Bounds from closed walks for the Hubbard model on a two-dimensional net with four-rings and two sites per cell at n = 1

Spin-½ electrons move on an infinite two-dimensional lattice with sites A and B in each cell. Each cell's bonds, with the far end's cell offset in brackets, are of two types:
  α: A–B, A–B(0,1)
  β: B–B(1,0), B–B(1,1)
Coordination numbers are 2 for A, and 6 for B.

  H = −Σ_bonds t T_ij + Σ_sites U d_i,

with T_ij = Σ_σ (c†_iσ c_jσ + h.c.), n_i = n_i↑ + n_i↓ and d_i = n_i↑ n_i↓. Here t = 1 and U = 4. There is n = 1 electron per site, and e is the ground-state energy per site. What do closed walks prove about e and ⟨d⟩?

Bounds are rounded outwards (lower ones down, upper ones up). Gaps come from the printed bounds, as does the percentage after “at least”, which is rounded down.

The Langer–Mattis bound. The lattice is bipartite, so averaging over particle–hole conjugation makes every ⟨n_iσ⟩ = ½. Then b_iσ = (2n_i,−σ − 1)c_iσ has {b, b†} = 1 and ⟨{c, b†}⟩ = 0, so c and b obey Pauli's principle as two orbitals would. Since d = (c†b + b†c)/4 + n_σ/2, H is quadratic in them apart from U/4 per site, and a level ε of the hopping matrix gives the block [[ε, 0.5], [0.5, 0]] for each spin. Filling the negative levels gives
  e ≥ 1 − avg √(ε² + 1),
where avg is the mean over that matrix's spectrum. The Fermi sea in a staggered magnetic field ±Δ has ⟨d_i⟩ = ¼ − m_i², m_i being its staggered shift of ⟨n_i↑⟩. With |U|m² ≥ 2Δm − Δ²/|U|,
  e ≤ 1 + Δ²/4 − avg √(ε² + Δ²).

At wave vector k the levels solve ε² + (2 cos k₁ + 2 cos(k₁ + k₂))ε − 2 − 2 cos k₂ = 0. Let w count the walks of j steps to each site. Then Σw², averaged over the start, is M_2j = avg ε^2j.
  From A, by j:
    1: 1 on B, B(0,1). Σw² = 2.
    2: 2 on B(−1,0), A, B(1,1); 1 on B(−1,−1), B(−1,1), A(0,−1), A(0,1), B(1,0), B(1,2). Σw² = 18.
    3: 9 on B, B(0,1); 3 on B(−2,−1), B(−2,0), A(−1,−1), A(−1,0), B(0,−1), B(0,2), A(1,0), A(1,1), B(2,1), B(2,2); 1 on B(−2,−2), B(−2,1), A(−1,−2), A(−1,1), A(1,−1), A(1,2), B(2,0), B(2,3). Σw² = 260.
    4: 30 on B(−1,0), B(1,1); 20 on 4 sites; 18 on A; 12 on A(0,−1), A(0,1); 6 on 4 sites; 5 on 4 sites; 4 on 8 sites; 3 on A(0,−2), A(0,2); 1 on 8 sites. Σw² = 4410.
    5: 130 on B, B(0,1); 70 on 4 sites; 65 on B(0,−1), B(0,2); 50 on 4 sites; 35 on 4 sites; 25 on 4 sites; 13 on B(0,−2), B(0,3); 10 on 8 sites; 7 on 4 sites; 5 on 12 sites; 1 on 8 sites. Σw² = 80892.
  From B, by j:
    1: 1 on B(−1,−1), B(−1,0), A(0,−1), A, B(1,0), B(1,1). Σw² = 6.
    2: 6 on B; 3 on B(0,−1), B(0,1); 2 on B(−2,−1), A(−1,−1), A(1,0), B(2,1); 1 on B(−2,−2), B(−2,0), A(−1,−2), A(−1,0), A(1,−1), A(1,1), B(2,0), B(2,2). Σw² = 78.
    3: 15 on 4 sites; 9 on A(0,−1), A; 5 on 4 sites; 3 on 10 sites; 1 on 8 sites. Σw² = 1260.
    4: 78 on B; 52 on B(0,−1), B(0,1); 42 on B(−2,−1), B(2,1); 30 on A(−1,−1), A(1,0); 28 on 4 sites; 20 on 4 sites; 13 on B(0,−2), B(0,2); 7 on 4 sites; 6 on 4 sites; 5 on 4 sites; 4 on 8 sites; 1 on 8 sites. Σw² = 22470.
    5: 250 on 4 sites; 130 on A(0,−1), A; 125 on 4 sites; 90 on 4 sites; 70 on 4 sites; 65 on A(0,−2), A(0,1); 45 on 4 sites; 35 on 4 sites; 25 on 4 sites; 13 on A(0,−3), A(0,2); 10 on 8 sites; 9 on 4 sites; 7 on 4 sites; 5 on 8 sites; 1 on 8 sites. Σw² = 424116.
Carried on to j = 6, this gives M_2 = (2 + 6)/2 = 4, M_4 = (18 + 78)/2 = 48, M_6 = (260 + 1260)/2 = 760, M_8 = (4410 + 22470)/2 = 13440, M_10 = 252504 and M_12 = 4930464.

In x = ε², the square root has negative even derivatives and positive odd ones. So Gauss's quadrature overestimates its mean, and Radau's, with an extra node at x = 0, underestimates it.
  One Gauss node, at M_2: e ≥ 1 − √(4 + 1) ≥ −1.2361.
  One Radau node, at M_4/M_2 = 12 with weight M_2²/M_4 = 1/3, and Δ = 1.6: 1 + 0.64 − (2/3) × 1.6 − (1/3)√(12 + 2.56) gives e ≤ −0.6985.
More nodes are zeros of the orthogonal polynomials P_(j+1) = εP_j − a_j P_(j−1), with a_j = 4, 8, 5.75, 527/92, 76796/12121, ≈5.3890. Numbers marked ≈ are rounded from exact fractions, which the later steps use. An equation with ≈ has rounded coefficients, and the nodes solve the exact one. Each sum is of weight × square root, and its bound is certified from unrounded values.
  Gauss, to M_6: 4x² − 71x + 92 = 0 at 1.40736 and 16.34264; 0.82641 × 1.55157 + 0.17359 × 4.16445 ≈ 2.00514, so e ≥ −1.0052.
  Radau, to M_8, Δ = 1.5: 23x² − 540x + 2110 = 0 at 4.95179 and 18.52648; 0.49953 × 1.50000 + 0.38837 × 2.68362 + 0.11210 × 4.55812 ≈ 2.30250, so e ≤ −0.7400.
  Gauss, to M_10: 527x³ − 15712x² + 107613x − 76796 = 0 at 0.80589, 9.06842 and 19.93973; 0.71343 × 1.34383 + 0.21056 × 3.17308 + 0.07601 × 4.57599 ≈ 1.97467, so e ≥ −0.9747.
  Radau, to M_12, Δ = 1.48: x³ − 35.203x² + 330.72x − 640.11 ≈ 0 at 2.603705, 11.846098 and 20.753280; 0.385807 × 1.480000 + 0.408947 × 2.189544 + 0.148679 × 3.746531 + 0.056567 × 4.789956 ≈ 2.294386, so e ≤ −0.7467.
Walks of 16 steps give −0.9680 ≤ e ≤ −0.7480, and of 24 steps give −0.9655 ≤ e ≤ −0.7484, and of 32 steps give −0.9652 ≤ e ≤ −0.7484, in <0.1 s. By Radau's rule the lower formula is at most −0.9651.

Anderson's bound instead spreads one cell of H − μN over equivalent terms of an operator h on the sites A00 B00 B01 A10 B10 B11, numbered from 1, and takes its lowest level over all particle numbers. Sites are named by position, so B10 is site B of cell (1,0). The best weights, at μ = 2, round to
  h = −1.11(T_12 + T_46)/2 − 0.89(T_13 + T_45)/2 − 0.99(T_25 + T_36)/2 − 1.01 T_26 + 4(d_1 + d_4)/2 + 3.41(d_2 + d_6)/2 + 0.59(d_3 + d_5)/2 − 2(n_1 + n_4)/2 − 1.7(n_2 + n_6)/2 − 0.3(n_3 + n_5)/2.
With 0, 1, 2, … electrons the lowest levels are about 0.00, −2.32, −4.31, −5.44, −6.14, −6.42, −6.649, −6.43, −6.15, −5.44, −4.32, −2.33, 0.00. The proved minimum gives e ≥ [−6.6490 + 2 × 2]/2 = −1.3245.
Below, U varies, and the best bounds' gap is relative to |upper bound|.
U | Langer–Mattis | cluster | upper bound | gap
1 | −1.3465 | −1.7915 | −1.2860 | 4.7%
2 | −1.1883 | −1.6133 | −1.0628 | 12%
4 | −0.9652 | −1.3245 | −0.7484 | 29%
8 | −0.6962 | −0.9280 | −0.4511 | 54%
16 | −0.4347 | −0.5362 | −0.2426 | 79%
The cluster is better in no row. At large U the two formulas tend to −8/|U| and −4/|U|.

At U = 4, a Hartree–Fock state in a doubled cell (local spins up to 0.41, hardly any net spin) improves the upper bound to −0.7574, so at least 4% of the gap between the two 32-step bounds lies on the upper side. Thus −0.9652 ≤ e ≤ −0.7574. The lower bound comes from walks of 32 steps, by a separate certificate that is not shown. Since e is concave in U with slope ⟨d⟩, the chord to U = 16 gives ⟨d⟩ ≥ (−0.4347 + 0.7574)/12 ≥ 0.026, and that to U = 1 gives ⟨d⟩ ≤ (−0.7574 + 1.3465)/3 ≤ 0.197. Uncertified, the lower formula's slope is 0.091, and the best trial state has 0.117.